18 strictly correlated electrons in a three-dimensional harmonic dot

In continuous three-dimensional space, 18 electrons have the angle-averaged density ρ of oscillator orbitals of unit length. By radial nodes and angular momentum, the occupations are 2 in (0, 0), 6 in (0, 1), 2 in (1, 0) and 8 in (0, 2). Pairs at distance d repel with w = 1/√(d² + 0.25). V is the least mean repulsion of any plan, a joint distribution of the 18 positions with density ρ.

Bounds on V are rounded outwards (lower ones down, upper ones up), and percentages come from the printed numbers unless stated otherwise.

A first bound uses only ∫r²ρ = 2·1.5 + 6·2.5 + 2·3.5 + 8·3.5 = 53. As Σ_{i<j} d² = 18Σ|r_i|² − |Σr_i|², the mean d² of the 153 pairs is at most (2/17)·53 ≈ 6.24, and since w is falling and convex in d², V is at least 153 times w at that d²: V ≥ 60.0.

Upper bounds. The mean number N(r) within r is 1, 2, … at r = 0.692, 0.898, 1.05, 1.17, 1.27, 1.37, 1.45, 1.54, 1.62, 1.70, 1.78, 1.87, 1.96, 2.06, 2.17, 2.32, 2.54. Cut ρ into 1800 thin shells of equal weight, deal them into 100 equally likely configurations, optimize each one's angles and rotate it at random. Placing electrons at N(r) = t, 1 + t, 2 + t, … for 0 < t < 1 gives V ≤ 70.171, the zigzag t, 2 − t, 2 + t, 4 − t, 4 + t, … gives 70.131, and annealing the deal gives 70.116 (10 s).

Lower bounds. Suppose w ≥ g = u(r) + u(r′) + Σ_{l≤L} K_l(r, r′) P_l(cos θ) at all radii and mutual angles θ, where each kernel K_l is positive semidefinite. Summed over all pairs and self-pairs, its term is a sum of squared multipole moments, which average at least those of ρ (zero for l > 0). So V ≥ 17∫ρu + ½∬ρρK₀ − ½Σ∫ρK_l(r, r). A semidefinite program finds g in 20 radial splines, and interval arithmetic checks it everywhere, lowering it slightly where needed. Gaps to the best plan are relative to its repulsion:
L | unknowns | V ≥ | gap | time | g at r = r′ = 1.6
0 | 210 | 49.759 | 29% | 6 s | 0.309
1 | 420 | 65.073 | 7.2% | 11 s | 0.431 + 0.181 cos θ
2 | 630 | 68.296 | 2.6% | 12 s | 0.467 + 0.238 cos θ + 0.080 P₂
3 | 840 | 69.700 | 0.59% | 16 s | 0.492 + 0.284 cos θ + 0.134 P₂ + 0.049 P₃
4 | 1050 | 70.007 | 0.16% | 20 s | 0.502 + 0.305 cos θ + 0.163 P₂ + 0.073 P₃ + 0.021 P₄
6 | 1470 | 70.061 | 0.078% | 28 s | 0.508 + 0.317 cos θ + 0.179 P₂ + 0.087 P₃ + 0.033 P₄ + 0.008 P₅
8 | 1890 | 70.062 | 0.077% | 37 s | 0.508 + 0.317 cos θ + 0.179 P₂ + 0.088 P₃ + 0.033 P₄ + 0.008 P₅
Terms of g under 0.0005 in size are left out.

So 70.062 ≤ V ≤ 70.116. What follows is uncertified. In the best plan, multipole fluctuations account for 8% of the unrounded gap (l = 2), 5% (l = 3), 6% (l = 4) and 6% (l = 5). The rest is any other l, w − g on the plan's pairs, and discretization.

The bound's derivative approximates the Kantorovich potential v = δV/δρ; a trap −v would balance the repulsion. The last three columns are averages over the best plan, for an electron at r and for the count within r:
r | N(r) | ρ | v − v(2.9) | outward force | distance to nearest neighbour | count's variance
0.39 | 0.21 | 0.78 | 5.14 | 0.98 | 1.2 | 0.2
0.57 | 0.59 | 0.70 | 4.93 | 1.3 | 1.2 | 0.2
0.97 | 2.45 | 0.57 | 4.25 | 2.0 | 1.3 | 0.5
1.2 | 4.30 | 0.52 | 3.75 | 2.3 | 1.3 | 0.6
1.4 | 6.39 | 0.46 | 3.26 | 2.5 | 1.3 | 0.4
1.5 | 7.57 | 0.43 | 3.01 | 2.5 | 1.4 | 0.6
1.7 | 10.03 | 0.34 | 2.51 | 2.5 | 1.4 | 1.5
1.8 | 11.24 | 0.29 | 2.26 | 2.5 | 1.4 | 2.5
2 | 13.45 | 0.20 | 1.78 | 2.3 | 1.5 | 0.6
2.2 | 15.20 | 0.12 | 1.33 | 2.2 | 1.6 | 1.2
2.7 | 17.45 | 0.023 | 0.337 | 1.8 | 1.9 | 0.2
2.9 | 17.75 | 0.010 | 0 | 1.6 | 2.0 | 0.2

How closely the rounded series for g follow w at r = r′ = 1.6 (rounded and not yet lowered, they can slightly exceed it):
θ | w | L = 1 | L = 2 | L = 4 | L = 8
15° | 1.535 | 0.606 | 0.769 | 1.016 | 1.073
30° | 1.034 | 0.588 | 0.723 | 0.892 | 0.922
45° | 0.756 | 0.559 | 0.655 | 0.737 | 0.745
60° | 0.597 | 0.522 | 0.576 | 0.596 | 0.597
75° | 0.497 | 0.478 | 0.497 | 0.494 | 0.496
90° | 0.432 | 0.431 | 0.427 | 0.428 | 0.431
105° | 0.386 | 0.384 | 0.373 | 0.386 | 0.387
120° | 0.355 | 0.341 | 0.338 | 0.355 | 0.355
150° | 0.319 | 0.274 | 0.311 | 0.317 | 0.319
180° | 0.309 | 0.250 | 0.309 | 0.308 | 0.307

Each program's dual is a relaxed pair distribution. In any plan 18 + 2⟨Σ_{i<j} P_l(cos θ)⟩ is a mean square, but these distributions need to keep it nonnegative only for l ≤ L:
l | L = 1 | L = 2 | L = 4 | L = 8 | plan
1 | 0.3 | 0.03 | 0.1 | 0.1 | 0.1
2 | −131 | 1.5 | 0.2 | 0.2 | 0.3
3 | 44 | −128 | 4 | 4 | 4
4 | 124 | 126 | 2.5 | 4 | 2.9
5 | −12 | 10 | −37 | 1.1 | 1.1
6 | −63 | 95 | 103 | 40 | 41